Density-matrix conditions for an eight-site piece of the triangular lattice in the Hubbard model

The sites, with one orbital each, lie on a triangular grid:

   1       2
 3   4   5   6
       7
     8

The 10 nearest-neighbour bonds are 3–4–5–6, 7–8, 1–3, 1–4, 2–5, 2–6, 4–7 and 5–7. The Hamiltonian is H = −t Σ hᵢⱼ + U Σ nᵢ↑nᵢ↓, where hᵢⱼ = Σσ (c†ᵢσ cⱼσ + h.c.) hops along a bond. Here t = 1 and U = 3, so energies are in units of t.

We bound E₀, the lowest energy of this finite lattice model with six electrons and any spin, by minimizing ⟨H⟩ under conditions that every two-electron density matrix obeys. The dual solutions are verified in interval arithmetic.

Bounds are rounded outwards (lower ones down, upper ones up). Gaps, gains and their percentages come from the printed numbers.

The one-electron levels are −2.866, −1.732, −1, 0.211, 1 (twice), 1.655 and 1.732, so six free electrons close a shell below a gap of 1.211. The best determinant found, which breaks spin symmetry with |n↑ − n↓| up to 0.63, gives E₀ ≤ −7.8404 and a Lanczos vector of spin 0 over 3136 determinants gives E₀ ≤ −8.6687, a correlation energy of 0.8283.

Averaged over spin rotations and the eight permutations of the sites that preserve H, the one- and two-electron density matrices have 272 distinct entries, which fix ⟨H⟩ and are tied by ⟨Σnᵢ⟩ = 6 and ⟨c†c(Σnᵢ − 6)⟩ = 0. Condition D asks for ⟨A†A⟩ ≥ 0 for every combination A of products cc, which gives blocks of 36 singlet and 28 triplet pairs. Alone, it lets all 15 electron pairs take the ground state of two electrons with the one-body terms divided by 5. That energy is at least −0.9966 for a singlet and −0.9197 for a triplet, so E₀ ≥ 15×(−0.9966) = −14.9490. This puts 5.28 electrons in one orbital.

Q does the same for c†c†, and G for c†c less a constant, with 64 charge and 64 spin operators. T1 and T2 ask for ⟨A†A + AA†⟩ ≥ 0 with A made of ccc or of c†cc, in which three-electron terms cancel; T2 has 512 spin-½ and 224 spin-3/2 operators. Symmetry splits the blocks further.

conditions | largest block | seconds | E₀ ≥ | gap/correlation energy
DQ | 15 | 0.1 | −9.709 | 126%
DG | 22 | 0.2 | −8.815 | 18%
DQG | 22 | 0.3 | −8.7672 | 12%
DQG + T1 | 48 | 0.6 | −8.7184 | 6.0%
DQG + T2 terms within a bond | 28 | 0.3 | −8.7642 | 12%
DQG + T2 terms on any two sites | 58 | 0.5 | −8.7239 | 6.7%
DQG + T1 + T2 | 148 | 4.2 | −8.6805 | 1.4%

The optima found violate the missing conditions by these lowest eigenvalues, for A with a unit vector of coefficients over distinct products of spin orbitals.

optimum | Q (singlet, triplet) | G (charge, spin) | T1 (spin ½, 3/2) | T2 (spin ½, 3/2)
D | −1.9, −1.9 | −2.8, −11 | −1.9, −1.9 | −11, −11
DQ | imposed | −0.14, −0.22 | −0.069, −0.032 | −0.26, −0.24
DG | −0.031, ≥ 0 | imposed | −0.033, −0.0051 | −0.053, −0.016
DQG | imposed | imposed | −0.015, −0.0047 | −0.020, −0.011
DQG + T1 | imposed | imposed | imposed | −0.014, −0.0055

A most violated T2 operator at the DQG optimum has 1%, 60% and 39% of its weight on one, two and three sites. Of the 0.0867 that T1 and T2 gain together, T1 alone brings 56% and T2 within bonds 3%. Taking one block out of DQG lowers its unrounded bound by 0.234 for G's spin block, 0.223 for D's singlets, 0.047 for Q's singlets, 0.015 for G's charge block and 0.008 for D's triplets, and by under 0.001 for Q's triplets. Some of the uncertified optimal moments compare with the symmetry-averaged trial state's as follows.

moment | DQ | DQG | all five | trial state
⟨n₁⟩ | 0.729 | 0.719 | 0.718 | 0.718
⟨n₄⟩ | 0.739 | 0.725 | 0.714 | 0.712
⟨n₇⟩ | 0.856 | 0.866 | 0.880 | 0.884
⟨n₈⟩ | 0.749 | 0.808 | 0.822 | 0.822
⟨n₁↑n₁↓⟩ | 0.022 | 0.059 | 0.063 | 0.064
⟨n₄↑n₄↓⟩ | 0.024 | 0.072 | 0.081 | 0.082
⟨n₇↑n₇↓⟩ | 0.057 | 0.099 | 0.114 | 0.117
⟨n₈↑n₈↓⟩ | 0.028 | 0.045 | 0.054 | 0.055
⟨h₁₃⟩ | 1.332 | 1.305 | 1.317 | 1.321
⟨h₁₄⟩ | 1.052 | 1.053 | 1.068 | 1.072
⟨h₄₅⟩ | 0.588 | 0.621 | 0.608 | 0.602
⟨h₄₇⟩ | 0.766 | 0.794 | 0.780 | 0.775
⟨h₇₈⟩ | 1.377 | 1.309 | 1.351 | 1.362
⟨S₁·S₃⟩ | −0.448 | −0.262 | −0.264 | −0.264
⟨S₁·S₄⟩ | −0.260 | −0.150 | −0.145 | −0.145
⟨S₄·S₅⟩ | −0.081 | −0.054 | −0.047 | −0.044
⟨S₄·S₇⟩ | −0.157 | −0.094 | −0.083 | −0.081
natural occupation 2 | 1.936 | 1.912 | 1.914 | 1.916
natural occupation 3 | 1.822 | 1.782 | 1.825 | 1.839
natural occupation 4 | 0.064 | 0.147 | 0.140 | 0.134
natural occupation 5 | 0.064 | 0.066 | 0.059 | 0.057

As U varies, the first three rungs give these lower bounds.

U | best determinant | trial spin | E₀ ≤ | DQ | DG | DQG | last gap/correlation energy
−4 | −16.239 | 0 | −17.676 | −61.438 | −17.891 | −17.862 | 13%
1 | −10.057 | 0 | −10.164 | −10.410 | −10.181 | −10.175 | 10%
2 | −8.921 | 0 | −9.332 | −9.980 | −9.399 | −9.375 | 10%
4 | −6.917 | 0 | −8.139 | −9.524 | −8.383 | −8.313 | 14%
8 | −4.868 | 0 | −6.856 | −9.152 | −7.478 | −7.349 | 25%
16 | −3.911 | 0 | −5.868 | −8.905 | −6.905 | −6.724 | 44%